Replacing the long-range repulsion in a C₁₁H₁₁ radical with one hexagon by a short-range lower bound

The molecule is C₁₁H₁₁, with the SMILES [CH2]C=Cc1ccccc1C=C. Its 11 carbons, numbered in that order, have one π orbital each, and the 11 bonds are 1–2–…–11 and 4–9. The Hamiltonian is H = −t Σ hᵢⱼ + U Σ nᵢ↑nᵢ↓ + Σ Vᵢⱼ(nᵢ − 1)(nⱼ − 1), where hᵢⱼ = Σσ (c†ᵢσ cⱼσ + h.c.) hops along a bond. Here t = 2.4 eV and U = 11.26 eV. The geometry is idealized as flat, with bonds of 1.4 Å, regular rings, radial bonds from the rings and 120° angles in the chains; 1–2–3–4, 2–3–4–9 and 4–9–10–11 are trans. The last sum has each pair of atoms once. At r Å apart, Vᵢⱼ is Ohno's form U/√(1 + (Ur/14.4)²) rounded to 0.01 eV, which at the shortest distances gives 7.59 eV at 1.40 Å, 5.25 eV at 2.425 Å and 4.68 eV at 2.80 Å.

E₀ is the lowest energy of this finite Pariser–Parr–Pople model with 11 π electrons. How much of the repulsion can a short-range model keep, while staying below it as an operator?

Bounds are rounded outwards (lower ones down, upper ones up), and the uniform repulsion W is rounded down. Errors come from the printed numbers.

Up to one-body terms the repulsion is ½Σᵢⱼ Vᵢⱼnᵢnⱼ, with Vᵢᵢ = U. Some of its rows are:
atom 1: 11.26, 7.59, 5.25, 3.67, 3.28, 2.51, 2.20, 2.31, 2.87, 2.77, 2.20
atom 2: 7.59, 11.26, 7.59, 5.25, 4.68, 3.28, 2.77, 2.87, 3.67, 3.28, 2.51
atom 3: 5.25, 7.59, 11.26, 7.59, 5.25, 3.67, 3.28, 3.67, 5.25, 4.68, 3.28
atom 4: 3.67, 5.25, 7.59, 11.26, 7.59, 5.25, 4.68, 5.25, 7.59, 5.25, 3.67
atom 5: 3.28, 4.68, 5.25, 7.59, 11.26, 7.59, 5.25, 4.68, 5.25, 3.67, 2.87
atom 6: 2.51, 3.28, 3.67, 5.25, 7.59, 11.26, 7.59, 5.25, 4.68, 3.28, 2.77

Put xᵢ = nᵢ − 1, so that Σxᵢ = 0; all eigenvalues below are on such neutral vectors. If V − W is positive semidefinite on them, dropping ½x·(V − W)x can only lower the energy. This is Onsager's argument, and it leaves the repulsion W and a one-body potential. The simpler model's ground state, tried in the full H, also gives an upper bound. A uniform on-site W can be as large as V's least eigenvalue, 1.658 eV, whose charge pattern is (0.03, −0.13, 0.26, −0.51, 0.32, −0.25, 0.25, −0.32, 0.51, −0.25, 0.10). With W = 1.65 eV, the dropped term's mean in H's numerical ground state is spread over V's eigenvectors as follows.

eigenvalue v | ⟨x²⟩ along it | ½(v − 1.65)⟨x²⟩
1.658 | 0.8072 | 0.003
2.414 | 0.6037 | 0.231
2.493 | 0.6258 | 0.264
3.119 | 0.5395 | 0.396
3.754 | 0.5322 | 0.560
4.797 | 0.3490 | 0.549
7.098 | 0.2152 | 0.586
9.202 | 0.2150 | 0.812
14.073 | 0.0880 | 0.547
17.243 | 0.0580 | 0.452

A small semidefinite program then chooses, for each of three ranges, a W that is positive semidefinite on neutral vectors and makes that mean nearly least, and V − W ⪰ 0 is checked exactly after rounding. The longest-ranged W is not shown. The table has each entry where some W isn't 0.

atom or pair | V | W on-site | W up to one bond
1 | 11.26 | 5.46 | 6.71
2 | 11.26 | 1.04 | 4.57
3 | 11.26 | 3.39 | 3.81
4 | 11.26 | 0.05 | 3.71
5 | 11.26 | 3.09 | 4.57
6 | 11.26 | 0.87 | 4.63
7 | 11.26 | 2.98 | 5.56
8 | 11.26 | 0.92 | 4.55
9 | 11.26 | 1.90 | 3.33
10 | 11.26 | 0.75 | 5.56
11 | 11.26 | 5.20 | 7.16
1–2 | 7.59 | 0 | 2.34
2–3 | 7.59 | 0 | 0.96
3–4 | 7.59 | 0 | 1.06
4–5 | 7.59 | 0 | 1.31
4–9 | 7.59 | 0 | 1.06
5–6 | 7.59 | 0 | 1.65
6–7 | 7.59 | 0 | 1.81
7–8 | 7.59 | 0 | 2.05
8–9 | 7.59 | 0 | 1.02
9–10 | 7.59 | 0 | 1.14
10–11 | 7.59 | 0 | 3.04

Each interacting model's energy is certified by Barta's inequality in Lieb's cone of spin-reflection-positive states, in about 0.7 s. The best determinant found gives −22.424 eV, which is 1.426 eV above the last row's upper bound. Errors are measured from that bound, as shares of this correlation energy.

W | largest eigenvalue of V − W | dropped term's mean in H's state | Σ⟨nᵢ↑nᵢ↓⟩ in the simpler model | E₀ ≥ | E₀ ≤ | lower bound's error
none (Hartree) | 17.24 | 7.727 | 2.69 | −33.239 | −21.913 | 658%
uniform on-site | 15.59 | 4.400 | 2.40 | −29.038 | −22.830 | 364%
on-site | 14.67 | 3.402 | 2.26 | −27.829 | −23.097 | 279%
up to one bond | 9.59 | 1.390 | 2.13 | −25.352 | −23.721 | 105%
up to two bonds | 6.28 | 0.746 | 2.08 | −24.647 | −23.791 | 56%
all of V | 0.00 | 0.000 | 2.02 | −23.851 | −23.850 | –

Cutting V off in the fluctuations x, while keeping the one-body potential, isn't safe. Taking U alone or U and the bonds' Vᵢⱼ as W leaves least eigenvalues of −9.60 and −11.02 eV in V − W, and gives energies of about −13.561 and −30.545 eV, the first of which is above E₀.